Casimir inequalities for the spin-(1, ½) Heisenberg sawtooth chain

Each cell n ∈ ℤ has spins aₙ and bₙ of lengths 1 and ½ (ħ = 1), and

H = Σₙ [4 (aₙ·bₙ + bₙ·aₙ₊₁) + 3 aₙ·aₙ₊₁].

Bound the ground-state energy per cell, e, in exact rationals by adding angular momenta.

Bounds and percentage ranges are rounded outwards (lower ends down, upper ends up), but a fraction's decimal after ≈ is rounded to the nearest. The gap and percentages come from the printed bounds.

Averaged over n, let x = ⟨aₙ·bₙ + bₙ·aₙ₊₁⟩/2 and y = ⟨aₙ·aₙ₊₁⟩, so that e = 8x + 3y. A block here is two groups of spins, with one coupling inside each and one between them. The pairs in a group of total length A add up to [A(A + 1) − Σs(s + 1)]/2, and groups of lengths A ≥ B have a scalar product in [−B(A + 1), AB]. A block's lowest level, averaged over its images under the lattice's symmetries, is a linear inequality on the means, and a linear program combines these.

Single bonds give x ≥ −1 and y ≥ −2, so e ≥ −8 − 6 = −14.

Blocks of three spins:
- (a₁ + b₁ + a₂)² ≥ 3/4 (spin ½ or more) puts its three pairs' sum at or above (3/4 − 2×2 − 3/4)/2, so 2x + y ≥ −2 (the last optimum had −4).
- With a₁ + a₂ of length 0, 1 or 2, 4 b₁·(a₁ + a₂) + a₁·a₂ is at least 0 − 2 = −2, −4 − 1 = −5 or −6 + 1 = −5, so 8x + y ≥ −5 (was −10).
Then e = (8/3)(2x + y) + (1/3)(8x + y) ≥ −16/3 − 5/3 = −7. An optimal point is x = −1/2, y = −1. Such blocks of four, five or six gain nothing in x and y alone.

Bring in the uncoupled p = ⟨bₙ·bₙ₊₁⟩, q = ⟨aₙ·bₙ₊₁ + bₙ·aₙ₊₂⟩/2 and r = ⟨aₙ·aₙ₊₂⟩, which must cancel in the end:
- With a₁ + b₁ + b₂ + a₃ of length 0, 1, 2 or 3, 2 a₂·(a₁ + b₁ + b₂ + a₃) + a₁·b₁ + a₁·b₂ + a₁·a₃ + b₁·b₂ + b₁·a₃ + b₂·a₃ is at least 0 − 11/4 = −11/4, −4 − 7/4 = −23/4, −6 + 1/4 = −23/4 or −8 + 13/4 = −19/4, so 6x + 4y + p + 2q + r ≥ −23/4.
- With a₁ + b₁ and b₂ + a₃ of lengths (½, ½), (½, 3/2), (3/2, ½) or (3/2, 3/2), −3 (a₁ + b₁)·(b₂ + a₃) + a₁·b₁ + 3 b₂·a₃ is at least −3/4 − 1 − 3 = −19/4, −9/4 − 1 + 3/2 = −7/4, −9/4 + 1/2 − 3 = −19/4 or −27/4 + 1/2 + 3/2 = −19/4, so 4x − 3p − 6q − 3r ≥ −19/4.
Then e = (15/37)(8x + y) + (24/37)(6x + 4y + p + 2q + r) + (8/37)(4x − 3p − 6q − 3r) ≥ −75/37 − 138/37 − 38/37 = −251/37 ≈ −6.7838. An optimal point is x = −19/37, y = −33/37, p = −9/148, q = 31/74, r = 9/74.

All two-group blocks of up to six among seven consecutive spins (ordered a₁, b₁, a₂, …), with 9 unknowns, give e ≥ −6.7462 from 5 inequalities, a separate certificate that is not printed. The uncoupled p, q and r were picked with hindsight, by trying subsets of the means in this program's certificate.

From above, take products of blocks in which two groups at full length are coupled to their least total spin. The projection theorem gives the moments, and a bond between blocks has their product. Periods of 1, 2, 3 and 4 cells were searched.
- Single spins, repeated every two cells: point a₁, b₂ up and b₁, a₂ down. Then x = (−2×1/2 + 2×1/2)/4 = 0 and y = −1, so e ≤ −3.
- Pairs, repeated every two cells: couple a₁ with b₁ to total spin ½, pointing up, so that ⟨a₁·b₁⟩ = −1, ⟨aᶻ₁⟩ = 2/3 and ⟨bᶻ₁⟩ = −1/6; likewise a₂ with b₂, pointing down. Then x = (−2×1 + 2×1/9)/4 = −4/9 and y = −4/9, so e ≤ −44/9 ≈ −4.8889.
- Up to five spins: nothing lower was found.

Numerically, weighted clusters of 10 spins certify e ≥ −5.850 (0.8 s for the best cluster tried), and a matrix-product state of bond dimension 32 certifies e ≤ −5.693 (1 s). The gap between the rational bounds −6.7462 (from all two-group blocks) and −44/9 is 1.86, about 33% of |e| ≈ 5.693. By the numerical bounds, the rational lower bound's own error is 48 to 57% of that gap.

The matrix-product state has x = −0.421, y = −0.775, p = 0.078, q = −0.020 and r = 0.455 (uncertified). Its excess over −251/37 is the sum of each inequality's slack times its multiplier:

inequality | slack | multiplier | product
8x + y ≥ −5 | 0.857 | 15/37 | 0.347
6x + 4y + p + 2q + r ≥ −23/4 | 0.617 | 24/37 | 0.400
4x − 3p − 6q − 3r ≥ −19/4 | 1.587 | 8/37 | 0.343

These products, from the rounded means, add up to 1.090.

With coupling J on the y bonds, e = 8x + Jy. Keep to coupled pairs. Other blocks then matter too:
- a₁·a₂ ≤ 1×1, so y ≤ 1.
- a₂·(a₁ + a₃) ≥ −1×(2 + 1), so y ≥ −3/2.

J | optimal x, y | e ≥
0 to 1 | −3/4, 1 | −6 + J
1 to 4 | −1/2, −1 | −4 − J
4 to 16 | −1/4, −3/2 | −2 − (3/2)J